The zero-point energy of springs on a pentagon

Each site has a position x and a momentum p = −i∂/∂x. Enclose the lowest eigenvalue E₀ of
  (a) 2H = Σ pᵢ² + 3x₁² + 3x₂² + 3x₃² + 3x₄² + 3x₅² + 4(x₁ − x₂)² + 4(x₁ − x₅)² + 4(x₂ − x₃)² + 4(x₃ − x₄)² + 4(x₄ − x₅)²
  (b) 2H = Σ pᵢ² + 3x₁² + 2x₂² + 2x₃² + 3x₄² + x₅² + 3(x₁ − x₂)² + (x₁ − x₅)² + 3(x₂ − x₃)² + 3(x₃ − x₄)² + (x₄ − x₅)²

Bounds are rounded outwards (lower ones down, upper ones up), and the rounded matrix W has its diagonal lowered where the proof needs it. Percentages come from the rounded numbers as printed.

(a) The potential is xᵀKx/2, with K = [[11, −4, 0, 0, −4], [−4, 11, −4, 0, 0], [0, −4, 11, −4, 0], [0, 0, −4, 11, −4], [−4, 0, 0, −4, 11]]. Dropping the springs gives E₀ ≥ 5√3/2 ≥ 4.3301, and a product of Gaussians gives E₀ ≤ ½Σ√Kᵢᵢ = 5√11/2 ≤ 8.2916. The exact answer is ½ tr √K, so let W be a rounded, symmetric √K. With A = ∇ + Wx and R = K − W², 2H = A†·A + ΣWᵢᵢ + xᵀRx. If R is diagonally dominant then R ⪰ 0, and ½ tr W is a lower bound. The energy of the state exp(−xᵀWx/2) exceeds that by ¼ tr(RW⁻¹), which is at most (tr R)/(4w) if W ⪰ w > 0.

Keeping only the diagonal and the bonds, take W = [[2.9, −0.6, 0, 0, −0.6], [−0.6, 2.9, −0.6, 0, 0], [0, −0.6, 2.9, −0.6, 0], [0, 0, −0.6, 2.9, −0.6], [−0.6, 0, 0, −0.6, 2.9]].
Then R = [[1.87, −0.52, −0.36, −0.36, −0.52], [−0.52, 1.87, −0.52, −0.36, −0.36], [−0.36, −0.52, 1.87, −0.52, −0.36], [−0.36, −0.36, −0.52, 1.87, −0.52], [−0.52, −0.36, −0.36, −0.52, 1.87]], whose diagonal dominates by 0.11, 0.11, 0.11, 0.11, 0.11. So E₀ ≥ 7.25. Gershgorin's discs give w = 1.7, and E₀ ≤ 7.25 + 9.35/(4·1.7) = 8.625, which does not improve on the earlier upper bound.

Take W = [[3.16, −0.64, −0.08, −0.08, −0.64], [−0.64, 3.16, −0.64, −0.08, −0.08], [−0.08, −0.64, 3.16, −0.64, −0.08], [−0.08, −0.08, −0.64, 3.16, −0.64], [−0.64, −0.08, −0.08, −0.64, 3.16]].
Then R = [[0.1824, −0.064, −0.0064, −0.0064, −0.064], [−0.064, 0.1824, −0.064, −0.0064, −0.0064], [−0.0064, −0.064, 0.1824, −0.064, −0.0064], [−0.0064, −0.0064, −0.064, 0.1824, −0.064], [−0.064, −0.0064, −0.0064, −0.064, 0.1824]], whose diagonal dominates by 0.0416, 0.0416, 0.0416, 0.0416, 0.0416. So E₀ ≥ 7.9. Gershgorin's discs give w = 1.72, and E₀ ≤ 7.9 + 0.912/(4·1.72) = 1727/215 ≤ 8.0326.

Hence 7.9 ≤ E₀ ≤ 8.0326, a gap of 3.6% of the upper bound on what the springs add (8.0326 − 4.3301 = 3.7025). Numerically (uncertified) E₀ ≈ 7.9662, so the upper bound has 50% of the slack.

(b) Now K = [[7, −3, 0, 0, −1], [−3, 8, −3, 0, 0], [0, −3, 8, −3, 0], [0, 0, −3, 7, −1], [−1, 0, 0, −1, 3]]. Without springs, E₀ ≥ 1/2 + √2 + √3 ≥ 3.6462, and a product of Gaussians gives E₀ ≤ ½Σ√Kᵢᵢ = 2√2 + √3/2 + √7 ≤ 6.3403.

Keeping only the diagonal and the bonds, take W = [[2.4, −0.6, 0, 0, −0.2], [−0.6, 2.5, −0.6, 0, 0], [0, −0.6, 2.5, −0.6, 0], [0, 0, −0.6, 2.4, −0.2], [−0.2, 0, 0, −0.2, 1.4]].
Then R = [[0.84, −0.06, −0.36, −0.04, −0.24], [−0.06, 1.03, 0, −0.36, −0.12], [−0.36, 0, 1.03, −0.06, −0.12], [−0.04, −0.36, −0.06, 0.84, −0.24], [−0.24, −0.12, −0.12, −0.24, 0.96]], whose diagonal dominates by 0.14, 0.49, 0.49, 0.14, 0.24. So E₀ ≥ 5.6. Gershgorin's discs give w = 1, and E₀ ≤ 5.6 + 4.7/(4·1) = 6.775, which does not improve on the earlier upper bound.

Take W = [[2.5, −0.6, −0.05, −0.05, −0.25], [−0.6, 2.6, −0.55, −0.05, −0.05], [−0.05, −0.55, 2.6, −0.6, −0.05], [−0.05, −0.05, −0.6, 2.5, −0.25], [−0.25, −0.05, −0.05, −0.25, 1.65]].
Then R = [[0.3225, 0.0175, −0.1175, 0.1275, −0.0075], [0.0175, 0.5725, −0.2025, −0.1175, 0.0225], [−0.1175, −0.2025, 0.5725, 0.0175, 0.0225], [0.1275, −0.1175, 0.0175, 0.3225, −0.0075], [−0.0075, 0.0225, 0.0225, −0.0075, 0.1475]], whose diagonal dominates by 0.0525, 0.2125, 0.2125, 0.0525, 0.0875. So E₀ ≥ 5.925. Gershgorin's discs give w = 1.05, and E₀ ≤ 5.925 + 1.9375/(4·1.05) ≤ 6.3864, which does not improve on the earlier upper bound.

Hence 5.925 ≤ E₀ ≤ 6.3403, a gap of 15% of the upper bound on what the springs add (6.3403 − 3.6462 = 2.6941). Numerically E₀ ≈ 6.1267, so the upper bound has 51% of the slack.